Zero-point isotope shift between ¹¹⁴Cd³²S and ¹¹⁴Cd³⁴S

The ¹Σ⁺ state of ¹¹⁴Cd³²S, not rotating, is modelled in cm⁻¹ on the whole line by

H = −1.72867 d²/dx² + V, V = 20270y² + 600y³ + 100y⁴ − 400y⁵, y = 1 − e⁻ˣ < 1.

Here x = 1.6(r − 2.26) for a bond length r in Å, and the reduced mass 24.9646 u gives the kinetic coefficient K = 1.72867. V was fitted to CCSD(T)/def2-TZVPP energies from 2.05 to 2.60 Å (rms error 1 cm⁻¹ about its unrounded minimum) and made to keep a single well outside that range; the rounded numbers define H.

For ¹¹⁴Cd³⁴S (reduced mass 26.165 u) V is the same and K = 1.64936. With E(K) the lowest eigenvalue, bound Δ = E(1.72867) − E(1.64936), and the rms spread of r in ¹¹⁴Cd³²S. All claims are about this model, not about experiment.

Bounds, including derived ones and any figure marked "at least", are rounded outwards (lower ones down, upper ones up). Percentages of Δ come from the printed bounds, and ⟨V⟩ is the printed upper bound less the kinetic energy.

Sturm's theorem gives V ≥ 20040(y + 0.00013)² − 0.03, a Morse curve, so at each K used below

E(K) ≥ 1.00013√(20040K) − K/4 − 0.03.

This is 185.68 for ¹¹⁴Cd³²S and 181.38 for ¹¹⁴Cd³⁴S. The state exp(−px − be⁻ˣ) has kinetic energy Kp/2. For ¹¹⁴Cd³²S, p = 107.82 and b = 108.3 give 93.192600 and ⟨V⟩ ≈ 93.583902, so E ≤ 186.776502, with energy variance 0.2041. For ¹¹⁴Cd³⁴S, p = 110.42 and b = 110.9 give 91.061166 and ⟨V⟩ ≈ 91.389836, so E ≤ 182.451002, with energy variance 0.2028. From V ≥ 20000y², the next levels are at least 553.9 and 541.1. Temple's inequality subtracts 0.2041/367.12 and 0.2028/358.65, leaving the lower bounds 186.775945 and 182.450436.

Subtracting gives 3.2 ≤ Δ ≤ 5.4 with the Morse bound. But H is linear in K, so E(K) is concave, and the slope Δ/0.07931 lies between those of chords reaching a distance h further out on either side, to fictitious masses. Errors in E are then multiplied by 0.07931/h, while curvature costs more as h grows. With h = 0.2, the Morse formula gives E(1.92867) ≥ 196.11 and E(1.44936) ≥ 170.05, so

(196.11 − 186.776502)/0.2 ≤ Δ/0.07931 ≤ (182.451002 − 170.05)/0.2, or 3.7 ≤ Δ ≤ 5.0.

The table repeats this with three grades of bound on E, each also calculated at the fictitious masses. The last multiplies the trial state by a sextic in y (6 ms per mass), which gives [186.7763187, 186.7763188] and [182.4508167, 182.4508168] for the two real ones.

Δ from | Morse | Temple | Temple, 7 functions
subtraction | [3.2, 5.4] | [4.3249, 4.3261] | [4.3255019, 4.3255021]
h = 0.8 | [3.7, 5.2] | [3.8, 5.1] | [3.8, 5.1]
h = 0.2 | [3.7, 5.0] | [4.15, 4.52] | [4.15, 4.52]
h = 0.07 | [2.9, 5.7] | [4.23, 4.43] | [4.23, 4.43]
h = 0.02 | [−0.2, 8.7] | [4.26, 4.40] | [4.26, 4.40]
h = 0.003 | [−25, 33] | [4.25, 4.40] | [4.27, 4.38]

With the Morse bound, chords at h = 0.2 narrow the width from 51% of Δ to 30%. With Temple's, subtraction (0.028% of Δ) beats the best chords (3.2%, at h = 0.02). With 7 functions, subtraction (4.6×10⁻⁶% of Δ) beats the best chords (2.5%, at h = 0.003). The table's best ends give 4.3255019 ≤ Δ ≤ 4.3255021 cm⁻¹. The harmonic rule √20270·(√1.72867 − √1.64936) = 4.344482 is too high by at least 0.018; less the Morse term 0.07931/4 it is 4.324655, too low by at least 0.00084.

The slope dE/dK is ⟨−d²/dx²⟩. Chords to K = 1.72867 ± 0.002, with 11 functions, put it between 53.887 and 53.92, so Heisenberg's inequality gives Var x ≥ 1/(4·53.92). In the other direction, the sum rule Σₙ(Eₙ − E₀)|x₀ₙ|² = 1.72867 gives Var x ≤ 1.72867/(E₁ − E₀). From V ≥ 20000y², E₂ ≥ 918, and Lehmann's method with 10 functions proves E₁ − E₀ ≥ 371.093. Dividing by the scale 1.6 Å⁻¹, the rms spread of r in ¹¹⁴Cd³²S lies in [4.255, 4.266] pm. A grid solution has 4.261 pm, with 0.44% of the sum rule beyond n = 1 (both uncertified). The harmonic value 4.24697 pm is too low by at least 0.0080 pm.

Gaps and ratios use the printed bounds unless stated. Intermediate decimals and uncertified values are each rounded from full precision.